Ground-state bootstrap of a Fermi–Pasta–Ulam–Tsingou chain with fixed ends

On the whole of ℝ⁴, with ħ = 1, H = ½(p_x² + p_y² + p_z² + p_w²) + V and
  V = 0.5[x² + (y − x)² + (z − y)² + (w − z)² + w²] + 0.25[x³ + (y − x)³ + (z − y)³ + (w − z)³ − w³] + 0.5[x⁴ + (y − x)⁴ + (z − y)⁴ + (w − z)⁴ + w⁴].
Bound the ground energy E₀ on both sides.

Bounds, including derived ones, are rounded outwards (lower ones down, upper ones up). Widths and growth factors come from the printed numbers, and keep two significant digits.

Expanded, V = x⁴ − 2x³y + 3x²y² − 2xy³ + y⁴ − 2y³z + 3y²z² − 2yz³ + z⁴ − 2z³w + 3z²w² − 2zw³ + w⁴ + 0.75x²y − 0.75xy² + 0.75y²z − 0.75yz² + 0.75z²w − 0.75zw² + x² − xy + y² − yz + z² − zw + w². The ground state is invariant under (x, y, z, w) → (−w, −z, −y, −x). The partial derivatives of V are
  V_x = 4x³ − 6x²y + 6xy² − 2y³ + 1.5xy − 0.75y² + 2x − y
  V_y = −2x³ + 6x²y − 6xy² + 4y³ − 6y²z + 6yz² − 2z³ + 0.75x² − 1.5xy + 1.5yz − 0.75z² − x + 2y − z
  V_z = −2y³ + 6y²z − 6yz² + 4z³ − 6z²w + 6zw² − 2w³ + 0.75y² − 1.5yz + 1.5zw − 0.75w² − y + 2z − w
  V_w = −2z³ + 6z²w − 6zw² + 4w³ + 0.75z² − 1.5zw − z + 2w
Stationarity, ⟨[H, O]⟩ = 0, gives
  O = xp_x: ⟨p_x²⟩ = 4⟨x⁴⟩ − 6⟨x³y⟩ + 6⟨x²y²⟩ − 2⟨xy³⟩ + 1.5⟨x²y⟩ − 0.75⟨xy²⟩ + 2⟨x²⟩ − ⟨xy⟩
  O = yp_y: ⟨p_y²⟩ = −2⟨x³y⟩ + 6⟨x²y²⟩ − 6⟨xy³⟩ + 4⟨y⁴⟩ − 6⟨y³z⟩ + 6⟨y²z²⟩ − 2⟨yz³⟩ + 0.75⟨x²y⟩ − 1.5⟨xy²⟩ + 1.5⟨y²z⟩ − 0.75⟨yz²⟩ − ⟨xy⟩ + 2⟨y²⟩ − ⟨yz⟩
  O = p_x: 4⟨x³⟩ − 6⟨x²y⟩ + 6⟨xy²⟩ − 2⟨y³⟩ + 1.5⟨xy⟩ − 0.75⟨y²⟩ + 2⟨x⟩ − ⟨y⟩ = 0
  O = p_y: −2⟨x³⟩ + 6⟨x²y⟩ − 6⟨xy²⟩ + 4⟨y³⟩ − 6⟨y²z⟩ + 6⟨yz²⟩ − 2⟨z³⟩ + 0.75⟨x²⟩ − 1.5⟨xy⟩ + 1.5⟨yz⟩ − 0.75⟨z²⟩ − ⟨x⟩ + 2⟨y⟩ − ⟨z⟩ = 0
  O = xp_y − yp_x: −2⟨x⁴⟩ + 2⟨x³y⟩ − 2⟨xy³⟩ − 6⟨xy²z⟩ + 6⟨xyz²⟩ − 2⟨xz³⟩ + 2⟨y⁴⟩ + 0.75⟨x³⟩ − 1.5⟨x²y⟩ − 1.5⟨xy²⟩ + 1.5⟨xyz⟩ − 0.75⟨xz²⟩ + 0.75⟨y³⟩ − ⟨x²⟩ − ⟨xz⟩ + ⟨y²⟩ = 0
  O = xp_z − zp_x: −4⟨x³z⟩ + 6⟨x²yz⟩ − 2⟨xy³⟩ − 6⟨xyz²⟩ + 4⟨xz³⟩ − 6⟨xz²w⟩ + 6⟨xzw²⟩ − 2⟨xw³⟩ + 2⟨y³z⟩ + 0.75⟨xy²⟩ − 3⟨xyz⟩ + 1.5⟨xzw⟩ − 0.75⟨xw²⟩ + 0.75⟨y²z⟩ − ⟨xy⟩ − ⟨xw⟩ + ⟨yz⟩ = 0
So E₀ = ⟨ε⟩, with ε = 3x⁴ − 6x³y + 9x²y² − 6xy³ + 3y⁴ − 6y³z + 9y²z² − 6yz³ + 3z⁴ − 6z³w + 9z²w² − 6zw³ + 3w⁴ + 1.875x²y − 1.875xy² + 1.875y²z − 1.875yz² + 1.875z²w − 1.875zw² + 2x² − 2xy + 2y² − 2yz + 2z² − 2zw + 2w².

Every state has ⟨O†O⟩ ≥ 0, and the ground state also has ⟨O†[H, O]⟩ ≥ 0, as O cannot lower its energy. For O = ∂_x + W, with a polynomial W, these are ⟨P⟩ ≥ 0 and ⟨N⟩ ≥ 0, where
  P = xV_x + W² − W_x, N = ½V_xx − 2WV_x + 0.5|∇W|², and likewise in the other variables.

From below:
  O = ∂_x + 1.8x − 0.5y − 0.1z + 0.1x² + 0.2xy − 0.1y²: P₁ = 4.01x⁴ − 5.96x³y + 6.02x²y² − 2.04xy³ + 0.01y⁴ + 0.36x³ + 2.12x²y − 0.02x²z − 1.31xy² − 0.04xyz + 0.1y³ + 0.02y²z + 5.24x² − 2.8xy − 0.36xz + 0.25y² + 0.1yz + 0.01z² − 0.2x − 0.2y − 1.8
  O = ∂_y − 0.5x + 1.8y − 0.6z − 0.1w + 0.1x² − 0.2xy + 0.2yz − 0.1z²: P₂ = 0.01x⁴ − 2.04x³y + 6.04x²y² + 0.04x²yz − 0.02x²z² − 6xy³ − 0.08xy²z + 0.04xyz² + 4y⁴ − 6y³z + 6.04y²z² − 2.04yz³ + 0.01z⁴ − 0.1x³ + 1.31x²y − 0.12x²z − 0.02x²w − 2.22xy² + 0.04xyz + 0.04xyw + 0.1xz² + 2.22y²z − 1.35yz² − 0.04yzw + 0.12z³ + 0.02z²w + 0.25x² − 2.8xy + 0.6xz + 0.1xw + 5.24y² − 3.16yz − 0.36yw + 0.36z² + 0.12zw + 0.01w² + 0.2x − 0.2z − 1.8
  O = ∂_z − 0.1x − 0.6y + 1.8z − 0.5w + 0.1y² − 0.2yz + 0.2zw − 0.1w²: P₃ = 0.01y⁴ − 2.04y³z + 6.04y²z² + 0.04y²zw − 0.02y²w² − 6yz³ − 0.08yz²w + 0.04yzw² + 4z⁴ − 6z³w + 6.04z²w² − 2.04zw³ + 0.01w⁴ − 0.02xy² + 0.04xyz − 0.04xzw + 0.02xw² − 0.12y³ + 1.35y²z − 0.1y²w − 2.22yz² − 0.04yzw + 0.12yw² + 2.22z²w − 1.31zw² + 0.1w³ + 0.01x² + 0.12xy − 0.36xz + 0.1xw + 0.36y² − 3.16yz + 0.6yw + 5.24z² − 2.8zw + 0.25w² + 0.2y − 0.2w − 1.8
  O = ∂_w − 0.1y − 0.5z + 1.8w + 0.1z² − 0.2zw − 0.1w²: P₄ = 0.01z⁴ − 2.04z³w + 6.02z²w² − 5.96zw³ + 4.01w⁴ − 0.02yz² + 0.04yzw + 0.02yw² − 0.1z³ + 1.31z²w − 2.12zw² − 0.36w³ + 0.01y² + 0.1yz − 0.36yw + 0.25z² − 2.8zw + 5.24w² + 0.2z + 0.2w − 1.8
  ε − 0.5P₁ − 0.5P₂ − 0.5P₃ − 0.5P₄ = 0.99x⁴ − 2x³y + 2.97x²y² − 0.02x²yz + 0.01x²z² − 1.98xy³ + 0.04xy²z − 0.02xyz² + 0.99y⁴ − 1.98y³z + 2.96y²z² − 0.02y²zw + 0.01y²w² − 1.98yz³ + 0.04yz²w − 0.02yzw² + 0.99z⁴ − 1.98z³w + 2.97z²w² − 2zw³ + 0.99w⁴ − 0.13x³ + 0.16x²y + 0.07x²z + 0.01x²w − 0.1xy² − 0.02xyz − 0.02xyw − 0.05xz² + 0.02xzw − 0.01xw² + 0.01y³ + 0.08y²z + 0.05y²w − 0.08yz² + 0.02yzw − 0.07yw² − 0.01z³ + 0.1z²w − 0.16zw² + 0.13w³ − 0.75x² + 0.74xy + 0.06xz − 0.1xw − 0.93y² + 1.06yz + 0.06yw − 0.93z² + 0.74zw − 0.75w² + 3.6
This is 3.07 plus a sum of squares, whose exact Gram matrix has size 15.
Hence E₀ ≥ 3.07.

From above:
  O = ∂_x + 3x − 0.1y − 0.1z: N₅ = −24x⁴ + 36.8x³y + 0.8x³z − 37.2x²y² − 1.2x²yz + 13.2xy³ + 1.2xy²z − 0.4y⁴ − 0.4y³z − 9x²y + 4.8xy² + 0.3xyz − 0.15y³ − 0.15y²z − 6x² + 0.4xy + 0.4xz + 2.8y² − 0.2yz + 0.75y + 5.51
  O = ∂_y − 0.1x + 3y − 0.1z − 0.1w: N₆ = −0.4x⁴ + 13.2x³y − 0.4x³z − 0.4x³w − 37.2x²y² + 1.2x²yz + 1.2x²yw + 36.8xy³ − 2.4xy²z − 1.2xy²w + 1.2xyz² − 0.4xz³ − 24y⁴ + 36.8y³z + 0.8y³w − 37.2y²z² − 1.2y²zw + 13.2yz³ + 1.2yz²w − 0.4z⁴ − 0.4z³w + 0.15x³ − 4.8x²y + 0.15x²z + 0.15x²w + 9xy² − 0.3xyw − 0.15xz² − 9y²z + 4.8yz² + 0.3yzw − 0.15z³ − 0.15z²w + 2.8x² + 0.4xy − 0.4xz − 0.2xw − 6y² + 0.4yz + 0.4yw + 2.8z² − 0.2zw − 0.75x + 0.75z + 5.515
  O = ∂_z − 0.1x − 0.1y + 3z − 0.1w: N₇ = −0.4xy³ + 1.2xy²z − 1.2xyz² + 0.8xz³ − 1.2xz²w + 1.2xzw² − 0.4xw³ − 0.4y⁴ + 13.2y³z − 0.4y³w − 37.2y²z² + 1.2y²zw + 36.8yz³ − 2.4yz²w + 1.2yzw² − 0.4yw³ − 24z⁴ + 36.8z³w − 37.2z²w² + 13.2zw³ − 0.4w⁴ + 0.15xy² − 0.3xyz + 0.3xzw − 0.15xw² + 0.15y³ − 4.8y²z + 0.15y²w + 9yz² − 0.15yw² − 9z²w + 4.8zw² − 0.15w³ − 0.2xy + 0.4xz − 0.2xw + 2.8y² + 0.4yz − 0.4yw − 6z² + 0.4zw + 2.8w² − 0.75y + 0.75w + 5.515
  O = ∂_w − 0.1y − 0.1z + 3w: N₈ = −0.4yz³ + 1.2yz²w − 1.2yzw² + 0.8yw³ − 0.4z⁴ + 13.2z³w − 37.2z²w² + 36.8zw³ − 24w⁴ + 0.15yz² − 0.3yzw + 0.15z³ − 4.8z²w + 9zw² − 0.2yz + 0.4yw + 2.8z² + 0.4zw − 6w² − 0.75z + 5.51
  −ε − 0.18N₅ − 0.19N₆ − 0.19N₇ − 0.18N₈ − 0.03V_x − 0.02V_y + 0.02V_z + 0.03V_w = 1.396x⁴ − 3.132x³y − 0.068x³z + 0.076x³w + 4.764x²y² − 0.012x²yz − 0.228x²yw − 3.292xy³ + 0.012xy²z + 0.228xy²w − 0.076xz³ + 0.228xz²w − 0.228xzw² + 0.076xw³ + 1.708y⁴ − 3.428y³z − 0.076y³w + 5.136y²z² − 3.428yz³ + 0.012yz²w − 0.012yzw² − 0.068yw³ + 1.708z⁴ − 3.292z³w + 4.764z²w² − 3.132zw³ + 1.396w⁴ − 0.1085x³ + 0.717x²y − 0.0285x²z − 0.0285x²w − 0.7875xy² + 0.003xyz + 0.057xyw + 0.0285xz² − 0.057xzw + 0.0285xw² − 0.0615y³ + 1.014y²z − 0.0285y²w − 1.014yz² − 0.003yzw + 0.0285yw² + 0.0615z³ + 0.7875z²w − 0.717zw² + 0.1085w³ − 1.467x² + 1.875xy − 0.072xz + 0.076xw − 1.8585y² + 1.86yz − 0.072yw − 1.8585z² + 1.875zw − 1.467w² + 0.1025x − 0.0225y + 0.0225z − 0.1025w − 4.0793
This is −5.3 plus a sum of squares, whose exact Gram matrix has size 15.
Hence E₀ ≤ 5.3.

Give weight 1 to x, y, z and w and weight 2 to each momentum. Both conditions, for all O up to a total weight, and stationarity, for products of two such O, form a semidefinite program in the moments. Its least and greatest ⟨H⟩ bound E₀, and its duals are checked exactly. The width between the bounds is relative to the zero-point energy, E₀ − min V ≈ 3.76.

constraints | free moments | lower | upper | width | seconds
⟨V⟩ with position moments only | 37 | −0.0001 | none | — | 0.03
weight 2, without ⟨O†[H, O]⟩ ≥ 0 | 33 | 3.18 | none | — | 0.06
weight 2 (19 operators) | 53 | 3.18 | 4.77 | 0.42 | 0.1
weight 3 (55 operators) | 205 | 3.7574 | 3.802 | 0.012 | 4

Trial states give E₀ ≤ 4.12 (Hartree product) and E₀ ≤ 3.7611 (15 oscillator states a variable). The bootstrap's upper bound passes the first at weight 3.

With constraints left out at weight 3, each bound's distance from the opposite end of the best interval, [3.7574, 3.7611], grows by the factor in brackets:

restriction | lower | upper
momenta appear in no product | 3.748 (×3.5) | 4.55 (×18)
no O above weight 2 mixes variables | 3.52 (×65) | 4.13 (×8.4)
no O above weight 2 mixes three variables | 3.7570 (×1.1) | 3.802 (×1.0)
⟨O†[H, O]⟩ ≥ 0 only to weight 2, stationarity kept | 3.18 (×160) | 4.77 (×23)
⟨O†O⟩ only to weight 2 | 3.18 (×160) | 4.77 (×23)

The same constraints bound other means. The further columns are uncertified.

mean of | certified at weight 3 | a loose optimum at weight 2, without ⟨O†[H, O]⟩ ≥ 0 | Hartree product state
x | [0.0102, 0.0194] | 0.018 | 0.032
y | [0.0016, 0.0082] | 0.0062 | 0.0093
x² | [0.2543, 0.2609] | 0.32 | 0.21
y² | [0.287, 0.298] | 0.37 | 0.19
xy | [0.0936, 0.1003] | 0.12 | 0.00030
yw | [0.0482, 0.0546] | 0.064 | −0.00030
x⁴ | [0.1879, 0.1978] | 0.10 | 0.13
p_x² | [1.118, 1.135] | 0.91 | 1.19

The covariance of x and y is in [0.0934, 0.1003], so they are correlated. O = 0.67x + y + z + 0.67w − 0.03x² − 0.01xy + 0.01zw + 0.03w² has zero mean, ⟨O[H, O]⟩ ≤ 1.449 and ⟨O²⟩ ≥ 1.4379, so E₁ − E₀ ≤ 1.008 (diagonalization gives 0.989). The harmonic approximation min V + ½Σω, with min V ≈ 0 and ω ≈ 0.62, 1.18, 1.62, 1.90, gives 2.66, which is provably too low.